The first gap of a non-separable three-dimensional optical lattice, without searching the zone

An atom in the infinite continuum has H = −(∂x² + 0.75∂y² + 1.5∂z²) + V, of period 2π in each coordinate, with

V = −0.6 C₁ − 0.5 C₂ − 0.6 C₃ − 0.8 C₄ + 0.6 C₅ + 0.5 C₆
C₁ = cos x
C₂ = cos y
C₃ = cos z
C₄ = cos 2x
C₅ = cos x cos 2y
C₆ = cos y cos 2z

All quantities are dimensionless, and Eₙ(k) is the nth Bloch level. Bound Δ = min E₂(k) − max E₁(k).

Bounds are rounded outwards (lower ones down, upper ones up). Percentages and bounds on Δ come from the printed numbers.

First compare with separable potentials. For factors in [−1, 1], a product falls short of 1 by at most the sum of their shortfalls, and is at most the mean of their squares. Both bounds are exact at the origin:

−1 + cos x + cos 2y ≤ C₅ ≤ 1/2 + (1/4) cos 2x + (1/4) cos 4y
−1 + cos y + cos 2z ≤ C₆ ≤ 1/2 + (1/4) cos 2y + (1/4) cos 4z
V ≥ V₋ = −1.1 − 0.8 cos 2x + 0.6 cos 2y − 0.6 cos z + 0.5 cos 2z
V ≤ V₊ = 0.55 − 0.6 cos x − 0.65 cos 2x − 0.5 cos y + 0.125 cos 2y + 0.15 cos 4y − 0.6 cos z + 0.125 cos 4z

Their bands are sums of one-dimensional bands, whose edges are periodic or antiperiodic levels. Leaving out the constants:

axis | V₋: band 1 starts above | V₋: band 2 starts above | V₊: band 1 ends below
x | −0.079 | 0.147 | −0.233
y | −0.059 | 0.110 | −0.083
z | −0.111 | 0.563 | 0.048

So E₁ ≤ 0.55 − 0.233 − 0.083 + 0.048 = 0.282 and, exciting along y, E₂ ≥ −1.1 − 0.079 + 0.11 − 0.111 = −1.18. These bounds overlap, so they don't decide whether there is a gap.

Next put walls at x, y, z = ±π. Every Bloch state is allowed by free (Neumann) walls, and every state within hard (Dirichlet) walls obeys any Bloch condition. So at all k, E₂ is at least the second free level N₂, and E₁ at most the first hard level D₁. The box's states separate by parity. Term by term V ≥ −(0.6×1 + 0.5×1 + 0.6×1 + 0.8×1 + 0.6×1 + 0.5×1) = −3.6, and subdividing the cell proves V ≥ v = −2.61.

The factor cosⁿ(x/2) vanishes on the walls, and has ⟨−∂x²⟩ = n²/(8n − 4) and ⟨cos hx⟩ = n!²/[(n − h)!(n + h)!]. The product with n = 3, 1 and 1 has kinetic energy 9/20 + 3/16 + 3/8, and ⟨C₁⟩ = 3/4, ⟨C₂⟩ = 1/2, ⟨C₃⟩ = 1/2, ⟨C₄⟩ = 3/10, ⟨C₅⟩ = 0 and ⟨C₆⟩ = 0. So D₁ ≤ −0.227.

N₂ is the least of the second all-even free level and the other parities' lowest ones.

In large bases of sines and cosines, Ritz's method and a Schur complement, with V ≥ −2.61 on the omitted functions, give:

walls | first function | its energy | lowest level | second level
free | 1 | 0 | [−0.573, −0.572] | [0.420, 0.421]
free | sin(z/2) | 0.675 | [0.149, 0.150] | –
free | sin(y/2) | 0.4375 | [−0.16272, −0.16271] | –
free | sin(x/2) | 0.55 | [0.197, 0.198] | –
free | sin(y/2) sin(z/2) | 1.1125 | [0.604, 0.605] | –
free | sin(x/2) sin(z/2) | 1.225 | [0.903, 0.904] | –
free | sin(x/2) sin(y/2) | 0.9875 | [0.797, 0.798] | –
free | sin(x/2) sin(y/2) sin(z/2) | 1.6625 | [1.583, 1.584] | –
hard | cos(x/2) cos(y/2) cos(z/2) | −0.0375 | [−0.29761, −0.29760] | –

So N₂ ≥ −0.16272, from the sin(y/2) level, D₁ ≤ −0.29760, and Δ ≥ 0.13488. Conversely, E₂ ≤ −0.16271 at k = (0, 1/2, 0) and E₁ ≥ −0.29761 at (1/2, 1/2, 1/2), so Δ ≤ 0.13490. Reflected in the walls, a box's states are Bloch states, and here the walls lose nothing within the precision. Smaller bases, with at least one function for each level, fall short of that upper bound on Δ as follows.

kinetic energy up to | free functions | N₂ ≥ | D₁ ≤ | Δ ≥ | relative shortfall | time
1 | 11 | −1.57 | −0.03 | −1.54 | 1242% | 0.1 s
2.5 | 31 | −0.56 | −0.04 | −0.52 | 485% | 0.2 s
5 | 70 | −0.190 | −0.244 | 0.054 | 60% | 81 ms
10 | 176 | −0.1637 | −0.2940 | 0.1303 | 3.4% | 0.4 s
20 | 451 | −0.16272 | −0.29753 | 0.13481 | 0.067% | 0.2 s
40 | 1194 | −0.16272 | −0.29760 | 0.13488 | 0.015% | 0.6 s

Moving one pair of walls to 0 and 2π gives N₂ ≥ −0.53 and D₁ ≤ 0.407 for x; N₂ ≥ −0.514 and D₁ ≤ 0.023 for y; N₂ ≥ −0.406 and D₁ ≤ 0.246 for z. Each of these fails to separate the bands.